A sum of squares for the Hubbard model on a trigonal bipyramid

The operator cᵢσ removes an electron of spin σ, with nᵢσ = c†ᵢσcᵢσ and nᵢ = nᵢ↑ + nᵢ↓. Summing over both spins, over all sites and over the bonds 1–2, 1–3, 1–4, 1–5, 2–3, 2–4, 2–5, 3–4, 3–5, H = −Σ t(c†ᵢσcⱼσ + h.c.) + Σ U nᵢ↑nᵢ↓. There are N particles. Enclose the lowest eigenvalue E₀ for
  t = 2 on 1–2, 1–3, 2–3 and 1 elsewhere; U = 6; N = 2

Bounds are rounded outwards (lower ones down, upper ones up). Unless stated otherwise, percentages come from the rounded numbers as printed.

The aim is to write the energy as a constant plus squares A†A, whose means cannot be negative. H is unchanged by complex conjugation, ↑ ↔ ↓ and the site permutations (1 2 3), (1 2) and (4 5). Average the ground state over the group that these generate, and write ≃ between operators that then have equal means. Then H ≃ −24c†₁↑c₂↑ − 24c†₁↑c₄↑ + 18n₁↑n₁↓ + 12n₄↑n₄↓. Take
  A₁ = 6 − 2n₂↑ − 5n₂↓ − n₃↑ − 6n₄↓ + 6n₅↓ − 8c†₁↓c₄↓ − 6c†₃↓c₂↓ − 8c†₅↓c₁↓ (a G condition, as squares of one-body operators are called)
    A₁†A₁ = 36 + 64n₁↓ − 20n₂↑ + n₂↓ − 11n₃↑ + 28n₄↓ + 108n₅↓ − 64n₁↓n₄↓ − 64n₁↓n₅↓ + 20n₂↑n₂↓ + 4n₂↑n₃↑ + 24n₂↑n₄↓ − 24n₂↑n₅↓ + 10n₂↓n₃↑ − 36n₂↓n₃↓ + 60n₂↓n₄↓ − 60n₂↓n₅↓ + 12n₃↑n₄↓ − 12n₃↑n₅↓ − 72n₄↓n₅↓ − (48c†₁↓c₄↓ + 96c†₁↓c₅↓ + 36c†₂↓c₃↓ − 16n₂↑c†₁↓c₄↓ − 16n₂↑c†₁↓c₅↓ − 12n₂↑c†₂↓c₃↓ − 40n₂↓c†₁↓c₄↓ − 40n₂↓c†₁↓c₅↓ − 8n₃↑c†₁↓c₄↓ − 8n₃↑c†₁↓c₅↓ − 6n₃↑c†₂↓c₃↓ − 48n₄↓c†₁↓c₅↓ − 36n₄↓c†₂↓c₃↓ + 48n₅↓c†₁↓c₄↓ + 36n₅↓c†₂↓c₃↓ + 48c†₁↓c†₂↓c₄↓c₃↓ + 48c†₁↓c†₃↓c₅↓c₂↓ + h.c.) ≃ 36 + 34n₁↑ + 136n₄↑ − 72c†₁↑c₂↑ − 288c†₁↑c₄↑ + 20n₁↑n₁↓ − 32n₁↑n₂↑ + 10n₁↑n₂↓ − 128n₁↑n₄↑ − 72n₄↑n₅↑ + 36n₁↑c†₁↓c₂↓ + 160n₁↑c†₂↑c₄↑ + 96n₁↑c†₂↓c₄↓
  A₂ = 3n₃↑ − 2c†₃↑c₁↑ − 2c†₃↑c₄↑ + 2n₃↑n₃↓
    A₂†A₂ = 4n₁↑ + 9n₃↑ + 4n₄↑ − 4n₁↑n₃↑ + 16n₃↑n₃↓ − 4n₃↑n₄↑ − (6c†₁↑c₃↑ − 4c†₁↑c₄↑ + 6c†₃↑c₄↑ + 4n₃↑c†₁↑c₄↑ + 4n₃↓c†₁↑c₃↑ + 4n₃↓c†₃↑c₄↑ + h.c.) ≃ 13n₁↑ + 4n₄↑ − 12c†₁↑c₂↑ − 4c†₁↑c₄↑ + 16n₁↑n₁↓ − 4n₁↑n₂↑ − 4n₁↑n₄↑ − 8n₁↑c†₁↓c₂↓ − 8n₁↑c†₁↓c₄↓ − 8n₁↑c†₂↑c₄↑
  A₃ = 5c†₁↑c₁↓ − 3c†₁↑c₃↓ − 4c†₁↑c₅↓ (a G condition)
    A₃†A₃ = 25n₁↓ + 9n₃↓ + 16n₅↓ − 25n₁↑n₁↓ − 9n₁↑n₃↓ − 16n₁↑n₅↓ − (15c†₁↓c₃↓ + 20c†₁↓c₅↓ − 12c†₃↓c₅↓ − 15n₁↑c†₁↓c₃↓ − 20n₁↑c†₁↓c₅↓ + 12n₁↑c†₃↓c₅↓ + h.c.) ≃ 34n₁↑ + 16n₄↑ − 30c†₁↑c₂↑ − 16c†₁↑c₄↑ − 25n₁↑n₁↓ − 9n₁↑n₂↓ − 16n₁↑n₄↓ + 30n₁↑c†₁↓c₂↓ + 40n₁↑c†₁↓c₄↓ − 24n₁↑c†₂↓c₄↓
  (Σn − 2) ≃ −2 + 6n₁↑ + 4n₄↑, whose mean is 0
Let W = A₁†A₁ + 20A₂†A₂ + 4A₃†A₃ − 72(Σn − 2), and compare it with the energy term by term:
operator | coefficient in W | in 18H
c†₁↑c₂↑ | −72 + 20·(−12) + 4·(−30) = −432 | −432
c†₁↑c₄↑ | −288 + 20·(−4) + 4·(−16) = −432 | −432
n₁↑n₁↓ | 20 + 20·16 + 4·(−25) = 240 | 324
n₄↑n₄↓ | 0 | 216
n₁↑ | 34 + 20·13 + 4·34 − 72·6 = −2 | 0
n₄↑ | 136 + 20·4 + 4·16 − 72·4 = −8 | 0
n₁↑n₂↑ | −32 + 20·(−4) = −112 | 0
n₁↑c†₂↓c₄↓ | 96 + 4·(−24) = 0 | 0
n₁↑c†₁↓c₂↓ | 36 + 20·(−8) + 4·30 = −4 | 0
n₁↑n₂↓ | 10 + 4·(−9) = −26 | 0
n₁↑n₄↑ | −128 + 20·(−4) = −208 | 0
n₁↑c†₂↑c₄↑ | 160 + 20·(−8) = 0 | 0
n₄↑n₅↑ | −72 | 0
n₁↑c†₁↓c₄↓ | 20·(−8) + 4·40 = 0 | 0
n₁↑n₄↓ | 4·(−16) = −64 | 0
1 | 36 − 72·(−2) = 180 | 0
So 18H ≃ W − 180 + 2n₁↑ + 8n₄↑ + 84n₁↑n₁↓ + 112n₁↑n₂↑ + 26n₁↑n₂↓ + 208n₁↑n₄↑ + 64n₁↑n₄↓ + 216n₄↑n₄↓ + 72n₄↑n₅↑ + 4n₁↑c†₁↓c₂↓. As ⟨W⟩ ≥ 0 and products of n's have means in [0, 1] and the other terms in [−½, ½], E₀ ≥ (−180 − 2)/18 = −91/9 ≥ −10.1112.

For an upper bound, fill the orbital (3, 3, 3, 2, 2) with both spins. Then γᵢⱼ = ⟨c†ᵢcⱼ⟩ for one spin is the sum of vᵢvⱼ/|v|² over the orbitals v, so γ₁₁ = γ₂₂ = γ₃₃ = γ₁₂ = γ₁₃ = γ₂₃ = 9/35, γ₄₄ = γ₅₅ = 4/35, γ₁₄ = γ₁₅ = γ₂₄ = γ₂₅ = γ₃₄ = γ₃₅ = 6/35. By Wick's theorem, ⟨nᵢnⱼ⟩ = γᵢᵢγⱼⱼ − γᵢⱼ², without the last term for opposite spins, so ⟨n₁↑n₁↓⟩ = ⟨n₂↑n₂↓⟩ = ⟨n₃↑n₃↓⟩ = 81/1225, ⟨n₄↑n₄↓⟩ = ⟨n₅↑n₅↓⟩ = 16/1225. This gives −24·(9/35) − 24·(6/35) = −72/7 from the hopping and 18·(81/1225) + 12·(16/1225) = 66/49 from the interaction. So ⟨H⟩ = −438/49 ≤ −8.9387.

Hence −10.1112 ≤ E₀ ≤ −8.9387, a gap of 11% of the energy that the trial state gains by hopping (10.286). Numerically (uncertified) E₀ ≈ −9.2872, so the lower bound has 70% of the slack. Of the unrounded lower bound's slack in the ground state, in shares rounded to add up, the squares in turn hold 15%, 3%, 2%, and the leftover terms 80%.